The occupation of π₁₀ in triphenylene from energy bounds alone

Triphenylene, C₁₈H₁₂, has the SMILES c1ccc2c(c1)c1ccccc1c1ccccc21, whose order numbers its heavy atoms. It is held planar, with these (y, z) in Å and their images under y → −y: C1 (0.70, 3.70), C3 (−1.38, 2.50), C4 (−0.71, 1.26), C7 (1.44, −0.01), C8 (2.86, −0.05), C9 (3.56, −1.25), C10 (2.86, −2.46), C11 (1.47, −2.45), C12 (0.73, −1.24). Hydrogens lie on the outer bisectors, with C–H = 1.09 Å. Ĥ is the Coulomb Hamiltonian of 4 of its 18 valence π electrons (116 electrons in all are frozen) in 11 orbitals: π₈² π₉² of Hartree–Fock (RHF) in 6-31G, and the 9 virtual π combinations closest to the STO-3G space. Its rounded integrals define a finite-basis problem, not the continuum one. Energies are in mEh, with totals counted from E(RHF) = −688.417 Eh. The Fock levels are π₈ −284 (12% each on C16 and C9), π₉ −283 (13% each on C4 and C5), π₁₀ 163, π₁₁ 163, π₁₂ 205, π₁₃ 274 (12% each on C17 and C8), π₁₄ 276 (14% each on C3 and C6), π₁₅ 298, π₁₆ 437 (11% each on C16 and C9), π₁₇ 440 (13% each on C1 and C2) and π₁₈ 535 (11% each on C4 and C5). Percentages are uncertified weights of orbitals on atoms and, below, of vectors in excitations i → a of the RHF determinant (only the largest are listed).

ψ is the lowest of 620 ¹A₁ states (in C₂v), and A is the occupation of π₁₀, the number of electrons in that orbital. Operators are projected on these states. Enclose ⟨A⟩ in ψ from the concavity of the lowest energy of Ĥ + λA, using a sharp floor under the second level and these trial states, found anew at each λ in fixed orbitals: Ritz vectors in the Hartree–Fock determinant's Krylov spaces. Bounds are rounded outwards. Widths are taken from the printed bounds; other table entries, intermediate steps and diagnostics use unrounded values.

As exceptions, the worked example's bounds on ⟨A⟩, its δ, each λ* and ratios quoted in the text come from the printed numbers. The Ritz bound U is rounded up, and Temple's L down.

The RHF value is 0. A's spectrum lies between A₋ = 0 and A₊ = 2. With ψ as a trial state, the lowest ¹A₁ level of Ĥ + λA obeys E₀(λ) ≤ E₀(0) + λ⟨A⟩. So ⟨A⟩ is enclosed by a Ritz bound U ≥ E₀(0) and Temple's L = E − σ²/(β − E) ≤ E₀(±λ), where E and σ are a trial state's mean energy and spread. β is the second level (at λ = 0, 48% π₈ → π₁₀) rounded down, and is proved by an untimed Cholesky factorization after lifting the lowest state. λ is in mEh.

Krylov 6 (6 functions) has U = −17.1881. At λ = 20, L = −16.96051 − 1.6244²/(254 + 16.96051) ≈ −16.9703, so ⟨A⟩ ≥ (−16.9703 + 17.1881)/20 ≈ 0.0108. At λ = −20, L = −17.43923 − 1.9582²/(234 + 17.43923) ≈ −17.4545, so ⟨A⟩ ≤ (−17.1881 + 17.4545)/20 ≈ 0.0134.
λ | E | σ | β | L | ⟨A⟩
−100 | −18.7916 | 3.86 | 169 | −18.8708 | ≤ 0.0169
−50 | −17.8699 | 2.41 | 213 | −17.8952 | ≤ 0.0142
−20 | −17.4392 | 1.96 | 234 | −17.4545 | ≤ 0.0134
−10 | −17.3105 | 1.85 | 240 | −17.3239 | ≤ 0.0136
−5 | −17.2486 | 1.80 | 243 | −17.2611 | ≤ 0.0146
0 | −17.1881 | 1.76 | 246 | −17.2000 | –
5 | −17.1292 | 1.72 | 248 | −17.1404 | ≥ 0.0095
10 | −17.0716 | 1.69 | 250 | −17.0823 | ≥ 0.0105
20 | −16.9605 | 1.62 | 254 | −16.9703 | ≥ 0.0108
50 | −16.6556 | 1.50 | 263 | −16.6636 | ≥ 0.0104
100 | −16.2240 | 1.40 | 270 | −16.2309 | ≥ 0.0095

Summed over excited states, the uncertified curvature −E₀″(0) is χ = 2×0.0555²/508 (32% π₉² → π₁₀²) + 2×0.0467²/532 (31% π₉² → π₁₀²) + 2×0.0265²/561 (33% π₉² → π₁₁²) + 2×0.0721²/665 (45% π₈ π₉ → π₁₀ π₁₁) + … ≈ 5.93×10⁻⁵. If the uncertainty δ = U − L(0) = 0.0119 and χ stayed constant, ±λ would give a width of 2δ/λ + χλ, which is least, 0.0024, at λ* = √(0.0238/(5.93×10⁻⁵)) ≈ 20. Of the actual 0.0026, rounding aside, about 49% comes from curvature, 34% from the errors of L and the rest from the error of U.

For each trial space, trying round λ in a range set by λ*, the excitation gap and A's spread, and with the width in units of 0.0120, the distance from RHF's 0 to the uncertified true 0.0120:
trial | dimension | ms each | δ | λ* | best λ tried | lower | upper | width
RHF | 1 | <0.1 | 65 | 1500 | 2000, −100 | A₋ | 0.94 | 78
Krylov 2 | 2 | 0.7 | 6.5 | 470 | 500, −100 | A₋ | 0.13 | 11
Krylov 4 | 4 | 1 | 0.22 | 86 | 100, −50 | 0.008 | 0.021 | 1.1
Krylov 6 | 6 | 1 | 0.012 | 20 | ±20 | 0.0108 | 0.0134 | 0.22
Krylov 8 | 8 | 2 | 0.0016 | 7.3 | ±10 | 0.01154 | 0.01247 | 0.077

From Krylov 6 to Krylov 8, δ shrinks 7.5-fold and the width 2.8-fold. The largest changes of occupation from RHF are π₈ −0.020, π₉ −0.020, π₁₀ +0.012, π₁₁ +0.012 and π₁₅ +0.004 (uncertified).